Li₂He⁶⁺ as a symmetric line: a lower bound from the local energy of a Jastrow function, built term by term from a shortlist

Two electrons move around these fixed nuclei, with positions (x, y, z) in bohr:
  1: charge 2 at (0, 0, 0)
  2: charge 3 at (0, 0, 0.7)
  3: charge 3 at (0, 0, −0.7)
E is the ground-state energy. In atomic units, without the constant repulsion between the nuclei, H = −∇²/2 + V, where ∇ acts on the coordinates of both electrons, u is the distance between them, and V is 1/u plus the sum over electrons and nuclei of −(charge)/(distance). Write Δ for ∇².
A variational calculation with many Gaussians gives −20.000, a little above E (computed). The task is to prove a lower bound without a basis set.

Terms that are alike share a coefficient, and are written as sums:
  Σ is over all the nuclei
  Σ_A is over nucleus 1
  Σ_B is over nuclei 2 and 3
  Σ_K is over the pairs (1, 2) and (1, 3), 0.70 apart
  Σ_L is over the pair (2, 3), 1.4 apart
Inside a sum, a is an electron's distance from the first nucleus and b from the second. So |∇a| = 1 and Δa = 2/a, and c = ∇a·∇b is the cosine of the angle between the directions to the two nuclei. Also r² = x² + y² + z². A term for one electron stands for its sum over both.
Terms for both electrons depend on u and, inside a sum, on the electrons' distances a₁ and a₂ from the nucleus, on Hylleraas's coordinates s = a₁ + a₂ and t = a₁ − a₂, and on the scalar product h of their positions measured from it. In those terms p = a₁a₂, and c is instead h/p, the cosine of the angle between the electrons. Then
  |∇s|² = 2, |∇t|² = 2, |∇u|² = 2, |∇h|² = (s² + t²)/2, ∇s·∇t = 0, ∇s·∇u = s(1 − c)/u, ∇s·∇h = sc, ∇t·∇u = t(1 + c)/u, ∇t·∇h = −tc, ∇u·∇h = −u, Δs = 2s/p, Δt = −2t/p, Δu = 4/u, Δh = 0.
They may also use v = z/√(0.2 + r²) and w = z/(0.2 + r²), with a subscript for the electron.

The local energy of φ = exp(−S) is
  W = Hφ/φ = V + ΔS/2 − |∇S|²/2.
For any state ψ, integration by parts gives ⟨ψ|H − W|ψ⟩ = ∫|∇ψ − ψ∇φ/φ|²/2 ≥ 0, so E ≥ inf W (Barta's inequality). Here S must be finite inside the region. It may have cusps, but no kink across a surface, which would add a delta function to W. W is concave in the coefficients of S, so optimizing them is a convex problem with one constraint for each configuration, and only a few constraints are active. Adding a multiple of f to S changes W at the rate Δf/2 − ∇S·∇f. It can raise the best bound by at most its coefficient times the sum of these rates, weighted by the active constraints' Lagrange multipliers. Limits are for ε → 0⁺. Where W diverges, the constraint is that its leading coefficient is not negative, and the rates are those of that coefficient. The rates use the printed coefficients. Multipliers and optimized values are only computed. The multipliers add up to 1, apart from those where W diverges, and negligible ones are left out. “Proved” means that W ≥ the bound was verified for all configurations by interval arithmetic on boxes, with 1/r as a coordinate far away, and with each pole bounded through its coefficient. In six dimensions that is costly, so only the last S is proved. To keep it affordable, the optimization holds the coefficient of each pole at a nucleus above 0.036, and that of 1/u above 0.15. The proved bound is rounded down, and the gaps and the final percentage come from the printed energies.

Start with S = α Σ_A(a) + β Σ_B(a), a product of orbitals on all the nuclei. W's poles at the nuclei must not be negative, so α ≥ 2 and β ≥ 3. But far away all the ∇a are parallel, so |∇S|² tends to at least 128, and the best bound is only −64. S needs each cusp only near its own nucleus.

The first new term comes from a scan of logarithms and reciprocals of sums over the nuclei, with constants sized from the charges and the variational calculation. Every candidate in turn is added, with all the coefficients roughly optimized, and one is picked by how much of the gap to the computed E it closes, with a penalty for its length. The other candidates shown are sampled afterwards, favouring those that gain, but leaving out any that beat it or nearly tie.

Round 1. About 70 candidates are tried for a term γf, including these:
  f = ln(Σ(exp(−2.5a))), for which, with m for the sum, ∇m = Σ((−2.5 exp(−2.5a))∇a), Δm = Σ((6.25 − 5/a) exp(−2.5a)) and Δf = Δm/m − |∇m|²/m².
  f = ln(Σ(1/(2 + a))), for which, with m for the sum, ∇m = Σ((−1/(2 + a)²)∇a), Δm = Σ(2/(2 + a)³ − 2/(a(2 + a)²)) and Δf = Δm/m − |∇m|²/m².
  f = ln(0.7 Σ_A(exp(−6a)) + Σ_B(exp(−6a))).
With all the coefficients optimized again:
  f | best γ | bound
  ln(Σ(exp(−2.5a))) | −1.3 | −21.0
  ln(Σ(1/(2 + a))) | −23 | −23.1
  ln(0.7 Σ_A(exp(−6a)) + Σ_B(exp(−6a))) | −0.33 | −24.4
Keep ln(Σ(exp(−2.5a))), so that S = α Σ_A(a) + β Σ_B(a) + γ ln(Σ(exp(−2.5a))).
Refined further, the optimum has γ ≈ −1.27, β ≈ 0.587 and α ≈ −0.29, and before rounding gives inf W ≈ −21.06 (computed), which leaves a gap of 1.1 to the computed E.
At the optimum, the active constraints are:
  (1) electron 1 at (−0.03, 0, 1.02), 0.32 from nucleus 2; electron 2 at (0.07, 0, −0.37), 0.34 from nucleus 3; u ≈ 1.4: multiplier 0.76
  (2) electron 1 at (−0.28, 0, 0.47), 0.36 from nucleus 2; electron 2 at (0.29, 0, −0.47), 0.37 from nucleus 3; u ≈ 1.1: multiplier 0.24

Later terms often gain nothing until others are there, so a larger search, which is not shown, first makes a shortlist. From about 260 simple terms, sized in the same way, it adds many to S, picking each to reduce the mean square of W's shortfall below a goal near the computed E. It then drops the least useful of them until nine are left, and repeats the adding and dropping twice more.
The later rounds go back to the S of round 1, and only decide in what order to add these terms, and when to stop. Each optimizes roughly with every unused one, then fully with the three that look best, and keeps the best of those. Their pairs are tried too, and the best pair is kept instead if it does clearly better and none of the three gains much alone. Only then are the pairs shown, without near-ties. A few other terms are drawn at random for comparison. They are never kept, and are left out if they nearly tie with the best of the three, or beat it.

Round 2. The shortlist has nine candidates for a term δf, and these look best:
  f = Σ(u/(2 + s)), Δf = Σ(4/(u(2 + s)) − 2s(1 − c)/(u(2 + s)²) − 2su/(p(2 + s)²) + 4u/(2 + s)³).
  f = (w₁ − w₂)².
  f = (v₁ − v₂)²/(1 + u).
Others, for comparison:
  f = Σ_A(t²/(0.3 + s)²), Δf = Σ_A(4/(0.3 + s)² − 4t²/(p(0.3 + s)²) − 4st²/(p(0.3 + s)³) + 12t²/(0.3 + s)⁴).
  f = Σ_A(ln(2 + s + u)), Δf = Σ_A(4/(u(2 + s + u)) + 2s/(p(2 + s + u)) − 4/(2 + s + u)² − 2s(1 − c)/(u(2 + s + u)²)).
With all the coefficients optimized again:
  f | rates at (1), (2) | weighted sum | best δ | bound
  Σ(u/(2 + s)) | −2.2, −1.2 | −2.0 | −0.11 | −20.93
  (w₁ − w₂)² | −34, −14 | −29 | −0.016 | −20.93
  (v₁ − v₂)²/(1 + u) | −4.9, −2.1 | −4.2 | −0.11 | −20.85
  Σ_A(t²/(0.3 + s)²) | −1.5, 1.0 | −0.9 | −0.033 | −21.04
  Σ_A(ln(2 + s + u)) | −0.78, −0.17 | −0.63 | −0.28 | −20.94
Keep (v₁ − v₂)²/(1 + u), so that S = α Σ_A(a) + β Σ_B(a) + γ ln(Σ(exp(−2.5a))) + δ(v₁ − v₂)²/(1 + u).
Refined further, the optimum has δ ≈ −0.112, γ ≈ −1.21, β ≈ 0.543 and α ≈ −0.201, and before rounding gives inf W ≈ −20.85 (computed), which leaves a gap of 0.85.
At the optimum, the active constraints are:
  (1) electron 1 at (−0.326, 0, 0.546), 0.36 from nucleus 2; electron 2 at (0.326, 0, −0.546), 0.36 from nucleus 3; u ≈ 1.3: multiplier 0.76
  (2) electron 1 at (0, 0, 0.15), 0.15 from nucleus 1; electron 2 at (0, 0, 0.95), 0.25 from nucleus 2; u ≈ 0.80: multiplier 0.19
  (3) electron 1 at (0, 0, 0.87), 0.17 from nucleus 2; electron 2 at (0.01, 0, −0.87), 0.17 from nucleus 3; u ≈ 1.7: multiplier 0.05

Round 3. The shortlist has eight candidates for a term ηf, and these look best:
  f = Σ(u/(2 + s)).
  f = Σ(u³/(0.3 + s)³), Δf = Σ(24u/(0.3 + s)³ − 18su(1 − c)/(0.3 + s)⁴ − 6su³/(p(0.3 + s)⁴) + 24u³/(0.3 + s)⁵).
  f = ln(5 Σ_A(exp(−6a)) + Σ_B(exp(−6a))).
Others, for comparison:
  f = Σ_B(ln(0.1 + a)), Δf = Σ_B(2/(a(0.1 + a)) − 1/(0.1 + a)²).
  f = Σ_A(1/(0.5 + a²)), Δf = Σ_A(8a²/(0.5 + a²)³ − 6/(0.5 + a²)²).
With all the coefficients optimized again:
  f | rates at (1), (2), (3) | weighted sum | best η | bound
  Σ(u/(2 + s)) | −1.7, −0.42, −4.6 | −1.6 | −0.13 | −20.69
  Σ(u³/(0.3 + s)³) | −3.0, −1.5, −14 | −3.3 | −0.033 | −20.77
  ln(5 Σ_A(exp(−6a)) + Σ_B(exp(−6a))) | 15, −29, −19 | 4.9 | 0.020 | −20.78
  Σ_B(ln(0.1 + a)) | −4.1, −2.8, −3.5 | −3.8 | −0.0065 | −20.83
  Σ_A(1/(0.5 + a²)) | 2.3, −5.1, 7.9 | 1.2 | 0.044 | −20.83
Keep Σ(u/(2 + s)), so that S = α Σ_A(a) + β Σ_B(a) + γ ln(Σ(exp(−2.5a))) + δ(v₁ − v₂)²/(1 + u) + η Σ(u/(2 + s)).
Refined further, the optimum has η ≈ −0.126, δ ≈ −0.125, γ ≈ −1.23, β ≈ 0.51 and α ≈ −0.135, and before rounding gives inf W ≈ −20.69 (computed), which leaves a gap of 0.69.
At the optimum, the active constraints are:
  (1) electron 1 at (0.32, 0, 0.57), 0.35 from nucleus 2; electron 2 at (0.13, 0.29, −0.57), 0.34 from nucleus 3; u ≈ 1.2: multiplier 0.65
  (2) electron 1 at (0.09, 0, 0.19), 0.21 from nucleus 1; electron 2 at (0.09, 0, 0.93), 0.25 from nucleus 2; u ≈ 0.74: multiplier 0.35

Round 4. The shortlist has seven candidates for a term ζf, and these look best:
  f = Σ(t²/(0.5 + u)²), Δf = Σ(4/(0.5 + u)² − 4t²/(p(0.5 + u)²) − 8t²(2 + c)/(u(0.5 + u)³) + 12t²/(0.5 + u)⁴).
  f = Σ(u³/(0.3 + s)³).
  f = ln(5 Σ_A(exp(−6a)) + Σ_B(exp(−6a))).
Others, for comparison:
  f = Σ_L(ln(0.05 + ab)), Δf = Σ_L(2a/(b(0.05 + ab)) + 2b/(a(0.05 + ab)) + 2c/(0.05 + ab) − a²/(0.05 + ab)² − b²/(0.05 + ab)² − 2abc/(0.05 + ab)²).
  f = Σ_A(ln(0.3 + a)), Δf = Σ_A(2/(a(0.3 + a)) − 1/(0.3 + a)²).
With all the coefficients optimized again:
  f | rates at (1), (2) | weighted sum | best ζ | bound
  Σ(t²/(0.5 + u)²) | 0.71, −6.8 | −1.9 | −0.041 | −20.64
  Σ(u³/(0.3 + s)³) | 2.8, −0.20 | 1.8 | 0.072 | −20.62
  ln(5 Σ_A(exp(−6a)) + Σ_B(exp(−6a))) | 14, −17 | 3.2 | 0.025 | −20.63
  Σ_L(ln(0.05 + ab)) | −6.1, −4.6 | −5.6 | −0.0015 | −20.69
  Σ_A(ln(0.3 + a)) | −1.4, 1.7 | −0.32 | −0.16 | −20.67
Keep Σ(u³/(0.3 + s)³), so that S = α Σ_A(a) + β Σ_B(a) + γ ln(Σ(exp(−2.5a))) + δ(v₁ − v₂)²/(1 + u) + η Σ(u/(2 + s)) + ζ Σ(u³/(0.3 + s)³).
Refined further, the optimum has ζ ≈ 0.0714, η ≈ −0.307, δ ≈ −0.0894, γ ≈ −1.24, β ≈ 0.559 and α ≈ −0.183, and before rounding gives inf W ≈ −20.62 (computed), which leaves a gap of 0.62.
At the optimum, the active constraints are:
  (1) electron 1 at (0, 0, 0.2), 0.20 from nucleus 1; electron 2 at (0, 0, 0.96), 0.26 from nucleus 2; u ≈ 0.76: multiplier 0.27
  (2) electron 1 at (0.35, 0, 0.51), 0.40 from nucleus 2; electron 2 at (0.35, 0, −0.51), 0.40 from nucleus 3; u ≈ 1.0: multiplier 0.26
  (3) electron 1 at (−0.32, 0, 0.53), 0.36 from nucleus 2; electron 2 at (0.32, 0, −0.53), 0.36 from nucleus 3; u ≈ 1.2: multiplier 0.22
  (4) electron 1 at (−0.08, 0, 0.92), 0.23 from nucleus 2; electron 2 at (0.3, 0, −0.51), 0.36 from nucleus 3; u ≈ 1.5: multiplier 0.17
  (5) electron 1 at (0.19, 0, 0.15), 0.24 from nucleus 1; electron 2 at (0.24, 0, 0.53), 0.29 from nucleus 2; u ≈ 0.38: multiplier 0.08

Round 5. The shortlist has six candidates for a term κf, and these look best:
  f = ln(Σ(1/(0.2 + a)⁴)), for which, with m for the sum, ∇m = Σ((−4/(0.2 + a)⁵)∇a), Δm = Σ(20/(0.2 + a)⁶ − 8/(a(0.2 + a)⁵)) and Δf = Δm/m − |∇m|²/m².
  f = Σ(t²/(0.5 + u)²).
  f = ln(5 Σ_A(exp(−6a)) + Σ_B(exp(−6a))).
Others, for comparison:
  f = z²/(0.05 + r²), Δf = 2/(0.05 + r²) − 14z²/(0.05 + r²)² + 8r²z²/(0.05 + r²)³.
  f = ln(30 Σ_A(exp(−6a)) + Σ_B(exp(−6a))).
With all the coefficients optimized again:
  f | rates at (1), (2), (3), (4), (5) | weighted sum | best κ | bound
  ln(Σ(1/(0.2 + a)⁴)) | −1.4, 21, 18, 17, 4.7 | 12 | 0.0033 | −20.58670
  Σ(t²/(0.5 + u)²) | −7.6, −0.27, 2.3, 1.0, −4.7 | −1.8 | −0.040 | −20.58039
  ln(5 Σ_A(exp(−6a)) + Σ_B(exp(−6a))) | −18, 16, 15, 6.0, −5.9 | 3.1 | 0.024 | −20.58041
  z²/(0.05 + r²) | −21, 0.33, −0.63, −3.1, −2.3 | −6.4 | −0.010 | −20.59202
  ln(30 Σ_A(exp(−6a)) + Σ_B(exp(−6a))) | −16, 7.4, 6.7, 6.1, −11 | −0.77 | no gain (meaning under about 1% of what is left to gain)
Some pairs, as κf + νg:
  f | g | best κ, ν | bound
  Σ(t²/(0.5 + u)²) | ln(Σ(1/(0.2 + a)⁴)) | −0.026, 0.0038 | −20.56
  Σ(t²/(0.5 + u)²) | ln(5 Σ_A(exp(−6a)) + Σ_B(exp(−6a))) | −0.049, 0.024 | −20.50
  ln(5 Σ_A(exp(−6a)) + Σ_B(exp(−6a))) | ln(Σ(1/(0.2 + a)⁴)) | 0.027, 0.0053 | −20.53
Keep Σ(t²/(0.5 + u)²) and ln(5 Σ_A(exp(−6a)) + Σ_B(exp(−6a))), so that S = α Σ_A(a) + β Σ_B(a) + γ ln(Σ(exp(−2.5a))) + δ(v₁ − v₂)²/(1 + u) + η Σ(u/(2 + s)) + ζ Σ(u³/(0.3 + s)³) + κ Σ(t²/(0.5 + u)²) + ν ln(5 Σ_A(exp(−6a)) + Σ_B(exp(−6a))).
Refined further, the optimum has ν ≈ 0.0246, κ ≈ −0.049, ζ ≈ 0.0385, η ≈ −0.269, δ ≈ −0.081, γ ≈ −1.28, β ≈ 0.549 and α ≈ −0.189, and before rounding gives inf W ≈ −20.5 (computed), which leaves a gap of 0.50.
At the optimum, the active constraints are:
  (1) electron 1 at (0.39, 0, 0.44), 0.47 from nucleus 2; electron 2 at (0.39, 0, −0.44), 0.47 from nucleus 3; u ≈ 0.88: multiplier 0.35
  (2) electron 1 at (0.15, 0, 0.15), 0.21 from nucleus 1; electron 2 at (−0.09, 0, 0.91), 0.23 from nucleus 2; u ≈ 0.80: multiplier 0.25
  (3) electron 1 at (−0.31, 0, 0.37), 0.45 from nucleus 2; electron 2 at (0.31, 0, −0.37), 0.45 from nucleus 3; u ≈ 0.97: multiplier 0.2
  (4) electron 1 at (−0.02, 0.19, 0.13), 0.23 from nucleus 1; electron 2 at (0.25, 0, 0.41), 0.38 from nucleus 2; u ≈ 0.43: multiplier 0.1
  (5) electron 1 at (0, 0, −0.91), 0.21 from nucleus 3; electron 2 at (0, 0, 0.91), 0.21 from nucleus 2; u ≈ 1.8: multiplier 0.1

Round 6. The shortlist has four candidates for a term τf, and these look best:
  f = (w₁ − w₂)².
  f = Σ_K(ln(0.05 + ab)), Δf = Σ_K(2a/(b(0.05 + ab)) + 2b/(a(0.05 + ab)) + 2c/(0.05 + ab) − a²/(0.05 + ab)² − b²/(0.05 + ab)² − 2abc/(0.05 + ab)²).
  f = ln(Σ(1/(0.2 + a)⁴)).
Others, for comparison:
  f = Σ_B(t²u/(1 + s)³), Δf = Σ_B(4t²(2 + c)/(u(1 + s)³) + 4u/(1 + s)³ − 4t²u/(p(1 + s)³) + 6st²(c − 1)/(u(1 + s)⁴) − 6st²u/(p(1 + s)⁴) + 24t²u/(1 + s)⁵).
  f = ln(Σ(1/(0.1 + a²))), for which, with m for the sum, ∇m = Σ((−2a/(0.1 + a²)²)∇a), Δm = Σ(8a²/(0.1 + a²)³ − 6/(0.1 + a²)²) and Δf = Δm/m − |∇m|²/m².
  f = Σ_K(1/(a² + b²)), Δf = Σ_K(−12/(a² + b²)² + 8a²/(a² + b²)³ + 8b²/(a² + b²)³ + 16abc/(a² + b²)³).
With all the coefficients optimized again:
  f | rates at (1), (2), (3), (4), (5) | weighted sum | best τ | bound
  (w₁ − w₂)² | 0.45, 19, −14, 19, 6.3 | 4.6 | 0.0099 | −20.48
  Σ_K(ln(0.05 + ab)) | −10, −2.8, −3.1, 6.5, −23 | −6.5 | −0.0027 | −20.49
  ln(Σ(1/(0.2 + a)⁴)) | 22, −2.2, 22, 5.9, 8.3 | 13 | 0.0044 | −20.47
  Σ_B(t²u/(1 + s)³) | 0.63, 0.39, 0.30, 0.26, −1.8 | 0.22 | 0.14 | −20.50
  ln(Σ(1/(0.1 + a²))) | 6.6, −8.0, 3.7, −4.0, −6.3 | 0.02 | no gain
  Σ_K(1/(a² + b²)) | 22, −6.7, 7.1, −15, 26 | 8.5 | 0.0013 | −20.50
Some pairs, as τf + ξg:
  f | g | best τ, ξ | bound
  ln(Σ(1/(0.2 + a)⁴)) | Σ_K(ln(0.05 + ab)) | 0.020, 0.017 | −20.43
  (w₁ − w₂)² | Σ_K(ln(0.05 + ab)) | 0.010, −0.0024 | −20.47
  ln(Σ(1/(0.2 + a)⁴)) | (w₁ − w₂)² | 0.0036, 0.011 | −20.44
Keep ln(Σ(1/(0.2 + a)⁴)) and Σ_K(ln(0.05 + ab)), so that S = α Σ_A(a) + β Σ_B(a) + γ ln(Σ(exp(−2.5a))) + δ(v₁ − v₂)²/(1 + u) + η Σ(u/(2 + s)) + ζ Σ(u³/(0.3 + s)³) + κ Σ(t²/(0.5 + u)²) + ν ln(5 Σ_A(exp(−6a)) + Σ_B(exp(−6a))) + τ ln(Σ(1/(0.2 + a)⁴)) + ξ Σ_K(ln(0.05 + ab)).
Refined further, the optimum has ξ ≈ 0.0165, τ ≈ 0.0197, ν ≈ 0.0277, κ ≈ −0.0461, ζ ≈ 0.0546, η ≈ −0.27, δ ≈ −0.0494, γ ≈ −1.36, β ≈ 0.529 and α ≈ −0.272, and before rounding gives inf W ≈ −20.43 (computed), which leaves a gap of 0.43.
At the optimum, the active constraints with the largest multipliers, apart from those where W diverges, are:
  (1) electron 1 at (0.45, 0, 0.42), 0.53 from nucleus 2; electron 2 at (0.45, 0, −0.42), 0.53 from nucleus 3; u ≈ 0.84: multiplier 0.45
  (2) electron 1 at (−0.37, 0, 0.34), 0.50 from nucleus 1; electron 2 at (0.37, 0, −0.34), 0.50 from nucleus 1; u ≈ 1.0: multiplier 0.19
  (3) electron 1 at (−0.27, 0, 0.68), 0.27 from nucleus 2; electron 2 at (0.27, 0, −0.68), 0.27 from nucleus 3; u ≈ 1.5: multiplier 0.16
  (4) electron 1 at (0.06, 0, 0.1), 0.12 from nucleus 1; electron 2 at (−0.04, 0, 0.84), 0.15 from nucleus 2; u ≈ 0.75: multiplier 0.11

Round 7. The shortlist has two candidates for a term θf:
  f = (w₁ − w₂)².
  f = z²/(0.05 + r²)², Δf = 2/(0.05 + r²)² − 28z²/(0.05 + r²)³ + 24r²z²/(0.05 + r²)⁴.
Others, for comparison:
  f = Σ(u²/(0.3 + s)), Δf = Σ(12/(0.3 + s) − 4s(1 − c)/(0.3 + s)² − 2su²/(p(0.3 + s)²) + 4u²/(0.3 + s)³).
  f = Σ_K(b/(0.3 + a)), Δf = Σ_K(2/(b(0.3 + a)) − 2b/(a(0.3 + a)²) − 2c/(0.3 + a)² + 2b/(0.3 + a)³).
With all the coefficients optimized again:
  f | best θ | bound
  (w₁ − w₂)² | 0.019 | −20.35
  z²/(0.05 + r²)² | no gain
  Σ(u²/(0.3 + s)) | 0.010 | −20.42
  Σ_K(b/(0.3 + a)) | −0.011 | −20.42
Keep (w₁ − w₂)², so that S = α Σ_A(a) + β Σ_B(a) + γ ln(Σ(exp(−2.5a))) + δ(v₁ − v₂)²/(1 + u) + η Σ(u/(2 + s)) + ζ Σ(u³/(0.3 + s)³) + κ Σ(t²/(0.5 + u)²) + ν ln(5 Σ_A(exp(−6a)) + Σ_B(exp(−6a))) + τ ln(Σ(1/(0.2 + a)⁴)) + ξ Σ_K(ln(0.05 + ab)) + θ(w₁ − w₂)².
Refined further, the optimum has θ ≈ 0.0191, ξ ≈ 0.0248, τ ≈ 0.0246, ν ≈ 0.0174, κ ≈ −0.0594, ζ ≈ 0.0337, η ≈ −0.274, δ ≈ −0.144, γ ≈ −1.3, β ≈ 0.578 and α ≈ −0.258, and before rounding gives inf W ≈ −20.35 (computed), which leaves a gap of 0.35.
At the optimum, the active constraints with the largest multipliers, apart from those where W diverges, are:
  (1) electron 1 at (0.43, 0.3, 0.46), 0.58 from nucleus 2; electron 2 at (0.53, 0, −0.46), 0.58 from nucleus 3; u ≈ 0.97: multiplier 0.37
  (2) electron 1 at (−0.28, 0, 0.61), 0.29 from nucleus 2; electron 2 at (0.28, 0, −0.61), 0.29 from nucleus 3; u ≈ 1.3: multiplier 0.19
  (3) electron 1 at (−0.13, 0, 0.21), 0.25 from nucleus 1; electron 2 at (0.37, 0, −0.38), 0.49 from nucleus 3; u ≈ 0.77: multiplier 0.19
  (4) electron 1 at (0, 0, 0.158), 0.16 from nucleus 1; electron 2 at (0, 0, 0.887), 0.19 from nucleus 2; u ≈ 0.73: multiplier 0.14

Round 8. The shortlist has one candidate for a term ωf:
  f = z²/(0.05 + r²)².
Others, for comparison:
  f = z²/√(0.2 + r²), Δf = −7z²/((0.2 + r²)√(0.2 + r²)) + 3r²z²/((0.2 + r²)²√(0.2 + r²)) + 2/√(0.2 + r²).
  f = Σ_L(ln(0.05 + (a − b)²)), Δf = Σ_L(4(a − b)/(a(0.05 + (a − b)²)) − 4(a − b)/(b(0.05 + (a − b)²)) + 4(1 − c)/(0.05 + (a − b)²) + 8(a − b)²(c − 1)/(0.05 + (a − b)²)²).
With all the coefficients optimized again:
  f | best ω | bound
  z²/(0.05 + r²)² | −0.00069 | −20.30
  z²/√(0.2 + r²) | no gain
  Σ_L(ln(0.05 + (a − b)²)) | no gain
Keep z²/(0.05 + r²)², so that S = α Σ_A(a) + β Σ_B(a) + γ ln(Σ(exp(−2.5a))) + δ(v₁ − v₂)²/(1 + u) + η Σ(u/(2 + s)) + ζ Σ(u³/(0.3 + s)³) + κ Σ(t²/(0.5 + u)²) + ν ln(5 Σ_A(exp(−6a)) + Σ_B(exp(−6a))) + τ ln(Σ(1/(0.2 + a)⁴)) + ξ Σ_K(ln(0.05 + ab)) + θ(w₁ − w₂)² + ωz²/(0.05 + r²)².
Refined further, the optimum has ω ≈ −0.000697, θ ≈ 0.0264, ξ ≈ 0.0232, τ ≈ 0.0226, ν ≈ 0.0139, κ ≈ −0.0445, ζ ≈ 0.0245, η ≈ −0.263, δ ≈ −0.191, γ ≈ −1.27, β ≈ 0.601 and α ≈ −0.241, and before rounding gives inf W ≈ −20.3 (computed), which leaves a gap of 0.30.

With the coefficients rounded one at a time, optimizing the rest again, and with room left for the interval arithmetic,
  S = −0.247 Σ_A(a) + 0.603 Σ_B(a) − 1.277 ln(Σ(exp(−2.5a))) − 0.183(v₁ − v₂)²/(1 + u) − 0.27 Σ(u/(2 + s)) + 0.03 Σ(u³/(0.3 + s)³) − 0.04 Σ(t²/(0.5 + u)²) + 0.014 ln(5 Σ_A(exp(−6a)) + Σ_B(exp(−6a))) + 0.023 ln(Σ(1/(0.2 + a)⁴)) + 0.023 Σ_K(ln(0.05 + ab)) + 0.026(w₁ − w₂)² − 0.0007z²/(0.05 + r²)²
is proved to give E ≥ −20.34. Without the electrons' repulsion the energy would be −21.47 (computed), so the bound recovers about 77% of what the repulsion adds.